When do the charges 3 and −4 bind the state (1,0,0)?

An electron in ℝ³ has H = −½Δ − 3/r_A + 4/r_B in atomic units, with A and B fixed R apart. In ξ = (r_A+r_B)/R and η = (r_B−r_A)/R, that state has axial angular momentum m = 0, one node in ξ and no node in η. We enclose the critical distance R* beyond which its energy E is negative.

Bounds are rounded outwards (lower ones down, upper ones up). Gaps and percentages come from the printed bounds, and the last table's shares are rounded down.

Far apart it is A's n = 2 parabolic state with n₁ = 1 and n₂ = 0, and E ≈ −9/8 + 4/R − 4/R², whose first two terms cancel at R = 32/9. By scaling, a level once bound stays so as R grows. At zero energy, 2r_Ar_B·H splits into X = −∂(ξ²−1)∂ + Rξ and Y = −∂(1−η²)∂ − 7Rη. The state is bound exactly when X's second eigenvalue α and Y's lowest β have α + β < 0.
Put κ² = 2R and x = κ(ξ−1). Expand in Laguerre functions, f = e^(−x/2) Σ cₖLₖ(x). X is the diagonal κ(2k+1) + κ²/2 + ¼, plus D†D with D = x d/dx + ½. D†D is a sum of squares, Σ ¼[k·cₖ₋₁ − (k+1)cₖ₊₁]². On series Σ (2l+1)uₗPₗ(η) of Legendre polynomials, Y has the form Σ [(2l+1)(l²+l−7R)uₗ² + 7R(l+1)(uₗ−uₗ₊₁)²]. Dropping squares lowers every eigenvalue, setting coefficients to zero raises it, and the negative pivots of Gaussian elimination count a form's negative eigenvalues. Forms are shown rounded, but their pivots come from the exact ones.

Take κ = 2, so R = 2, and drop the squares that reach k ≥ 6 or l ≥ 5. X − 9.3 leaves a tail ≥ 18.9 and
−5.05c₀² − 1.05c₁² + 2.95c₂² + 6.95c₃² + 10.95c₄² + 14.95c₅² + 0.25c₁² + 0.25(c₀ − 2c₂)² + 0.25(2c₁ − 3c₃)² + 0.25(3c₂ − 4c₄)² + 0.25(4c₃ − 5c₅)²,
with the pivots −4.80 (c₀), 0.200 (c₁), 6.25 (c₂), 1.95 (c₃), 13.5 (c₄), 8.38 (c₅), so α ≥ 9.3. Y + 9.3 leaves a tail ≥ 25.3 and this matrix:
l | diagonal | to l+1 | pivot
0 | 9.3 | −14 | 9.30
1 | 33.9 | −28 | 12.8
2 | 76.5 | −42 | 15.4
3 | 149.1 | −56 | 34.3
4 | 193.7 | – | 102
With no negative pivot, β ≥ −9.3, so R* ≥ 2.

Take κ = 2.05, so R = 2.10125, and zero the coefficients with k ≥ 6 or l ≥ 5. X − 9.7 leaves the form
−5.299c₀² − 1.199c₁² + 2.901c₂² + 7.001c₃² + 11.10c₄² + 15.20c₅² + 0.25c₁² + 0.25(c₀ − 2c₂)² + 0.25(2c₁ − 3c₃)² + 0.25(3c₂ − 4c₄)² + 0.25(4c₃ − 5c₅)² + 0.25(5c₄)² + 0.25(6c₅)²,
with the pivots −5.05 (c₀), 0.0513 (c₁), 6.20 (c₂), −30.7 (c₃), 19.9 (c₄), 31.3 (c₅), so α < 9.7. Y + 9.7 leaves this matrix:
l | diagonal | to l+1 | pivot
0 | 9.7 | −14.71 | 9.70
1 | 35.1 | −29.42 | 12.8
2 | 78.5 | −44.13 | 10.9
3 | 151.9 | −58.84 | −27.2
4 | 267.3 | – | 395
With one negative pivot, β < −9.7, so R* < 2.10125.

With R tuned, longer cuts close in on R*:
Laguerre terms | Legendre terms | R* ≥ | R* < | gap/R* | time
3 | 2 | 1.04 | 3.38 | 115% | 10 ms
3 | 3 | 1.47 | 2.23 | 37% | 10 ms
4 | 4 | 1.952 | 2.046 | 4.6% | 9 ms
6 | 5 | 2.0248 | 2.0309 | 0.30% | 10 ms
9 | 6 | 2.02969 | 2.02999 | 0.015% | 20 ms
13 | 7 | 2.0299310 | 2.0299357 | 0.00023% | 20 ms
19 | 8 | 2.02993487 | 2.02993492 | 2.5×10⁻⁶% | 30 ms
The estimate 32/9 was 75% too large.

Past 2.03, separation at E < 0 encloses the energy:
R | E | share of −9/8, at least | large-R series
2.2 | [−0.0360, −0.0359] | 3.1% | −0.133
2.6 | [−0.121, −0.120] | 10% | −0.178
3.2 | [−0.235, −0.234] | 20% | −0.266
4.1 | [−0.373, −0.372] | 33% | −0.387
6.1 | [−0.572, −0.571] | 50% | −0.577
10 | [−0.764, −0.763] | 67% | −0.765